A particle in a polyomino of 15 squares with four partitions

· · · A ·
B C D E F
G H I J K
L M N O ·

A to O are unit squares. Walls of zero thickness stand between C and H, between G and H, between I and J and between L and M. Bound the lowest eigenvalue λ of the continuum −∇² in the lettered region, with ψ = 0 on its walls. Then bound the probabilities of some well-occupied squares.

Bounds, including those on probabilities, are rounded outwards (lower ones down, upper ones up). Gaps and the probabilities' ranges come from the printed bounds.

Enlarging the region lowers λ, so the enclosing 5×4 box gives λ ≥ π²(1/25 + 1/16) ≥ 1.011. Rounding it into a disc of the same area 15 also lowers it (Faber–Krahn), so λ ≥ 2.4048²π/15 ≥ 1.211. Along a wall-to-wall chord of length ℓ, the kinetic energy is at least π²/ℓ² per unit probability. Summed over the axis-parallel chords through a point, 1/ℓ² is 1/25 + 1/16 = 41/400 in E; 1/25 + 1/9 = 34/225 in B and D; 1/16 + 1/9 = 25/144 in O; 1/9 + 1/9 = 2/9 in N; 1/25 + 1/4 = 29/100 in F; 1/16 + 1/4 = 5/16 in J; and no less in A, C, G, H, I, K, L and M. So λ ≥ 41π²/400 ≥ 1.011.

The inscribed 2×2 rectangle EFJK gives λ ≤ π²/2 ≤ 4.935. A better trial state mixes the normalized ground states of three rectangles, each extended by zero: u₁ on EFJK (2×2, level 4.935), u₂ on BCDEF (5×1, level 10.27) and u₃ on AEJO (1×4, level 10.49). Where they overlap, (∫uᵢuⱼ, ∫∇uᵢ·∇uⱼ) is (0.273, 0.784) for u₁u₂; (0.509, 1.58) for u₁u₃; (0.264, 0.268) for u₂u₃. These are rounded to the safe side, and ψ = 10u₁ + u₂ + 2u₃ has ∫ψ² ≥ 131.876 and ∫|∇ψ|² ≤ 625.682, so λ ≤ 4.745.

Hersch's method gives each shared edge its own number p, and adds p∫ψ² over that edge to the energy on one side and −p∫ψ² on the other, which changes nothing in total. Each square then separates into intervals with these Robin coefficients at their ends (∞ at walls), and λ is at least the lowest square's level. The table gives each interval's two coefficients and its ground state, with rounded constants and coordinates measured within the square, and adds up the exact levels, each rounded down.

square | x ends: ground state | y ends: ground state | level ≥
A | (∞, ∞): sin(πx) | (−2.6, ∞): sinh(2.57(1−y)) | 9.86 − 6.61 = 3.25
B | (∞, −1.7): sinh(1.55x) | (2.5, ∞): sin(2.38(1−y)) | −2.42 + 5.66 = 3.24
C | (1.7, −2.5): cosh(2.51x + 0.83) | (∞, ∞): sin(πy) | −6.29 + 9.86 = 3.57
D | (2.5, −0.7): sin(0.177x + 0.071) | (0.5, ∞): sin(1.84(1−y)) | 0.03 + 3.37 = 3.40
E | (0.7, 0.6): cos(1.08x − 0.57) | (0.6, 2.6): sin(1.45(1−y) + 0.51) | 1.16 + 2.11 = 3.27
F | (−0.6, ∞): sin(1.05(1−x)) | (−0.1, ∞): sin(1.50(1−y)) | 1.10 + 2.26 = 3.36
G | (∞, ∞): sin(πx) | (2.6, −2.5): sinh(2.50y + 2.0) | 9.86 − 6.25 = 3.61
H | (∞, −1): x | (0.6, ∞): sin(1.88(1−y)) | 3.53
I | (1, ∞): sin(2.03(1−x)) | (−0.3, −0.5): cosh(0.932y − 0.33) | 4.11 − 0.87 = 3.24
J | (∞, 0.7): sin(1.92x) | (0.5, −0.6): cosh(0.643y + 1.0) | 3.68 − 0.42 = 3.26
K | (−0.7, ∞): sin(0.921(1−x)) | (∞, 0.1): sin(1.63y) | 0.84 + 2.66 = 3.50
L | (∞, ∞): sin(πx) | (∞, −2.6): sinh(2.57y) | 9.86 − 6.61 = 3.25
M | (∞, −0.1): sin(1.50x) | (∞, −0.6): sin(1.05y) | 2.26 + 1.10 = 3.36
N | (0.1, 0.2): cos(0.539x − 0.18) | (∞, 0.3): sin(1.74y) | 0.29 + 3.03 = 3.32
O | (−0.2, ∞): sin(1.43(1−x)) | (∞, −0.5): sin(1.17y) | 2.05 + 1.35 = 3.40

Hence λ ≥ 3.24, set by B and I. Subdividing tightens this. Each row below uses the optimal p on its grid for the lower bound, and Rayleigh–Ritz with piecewise biquadratic functions for the upper one. Graded parts grow as 1:3:5:… from both ends.

parts per side | numbers p | functions | lower | upper | gap/upper | time
1 | 17 | 34 | 3.33 | 4.18 | 20% | 10 ms
2 equal | 94 | 188 | 3.61 | 4.10 | 12% | 30 ms
4 equal | 428 | 856 | 3.80 | 4.06 | 6.4% | 50 ms
8 equal | 1816 | 3632 | 3.91 | 4.04 | 3.2% | 0.2 s
8 graded | 1816 | 3632 | 3.964 | 4.018 | 1.3% | 0.2 s
16 graded | 7472 | 14944 | 3.997 | 4.014 | 0.42% | 1.3 s

The certificate's 3.24 closes 72% of the gap between Faber–Krahn's 1.211 and the upper bound 4.014.

Add a potential ±v where the ground state has probability P. As a trial state it gives λ(±v) ≤ λ ± vP, so with λ ≤ 4.014, Hersch's lower bounds on λ(+v) and λ(−v) confine P.

place | v | λ(+v) ≥ | λ(−v) ≥ | proved range of P | best trial state
E | 0.5 | 4.117 | 3.826 | 20.6% to 37.6% | 29.6%
J | 1 | 4.147 | 3.759 | 13.3% to 25.5% | 19.8%
F | 1 | 4.101 | 3.829 | 8.7% to 18.5% | 13.9%
K | 1 | 4.093 | 3.841 | 7.9% to 17.3% | 12.8%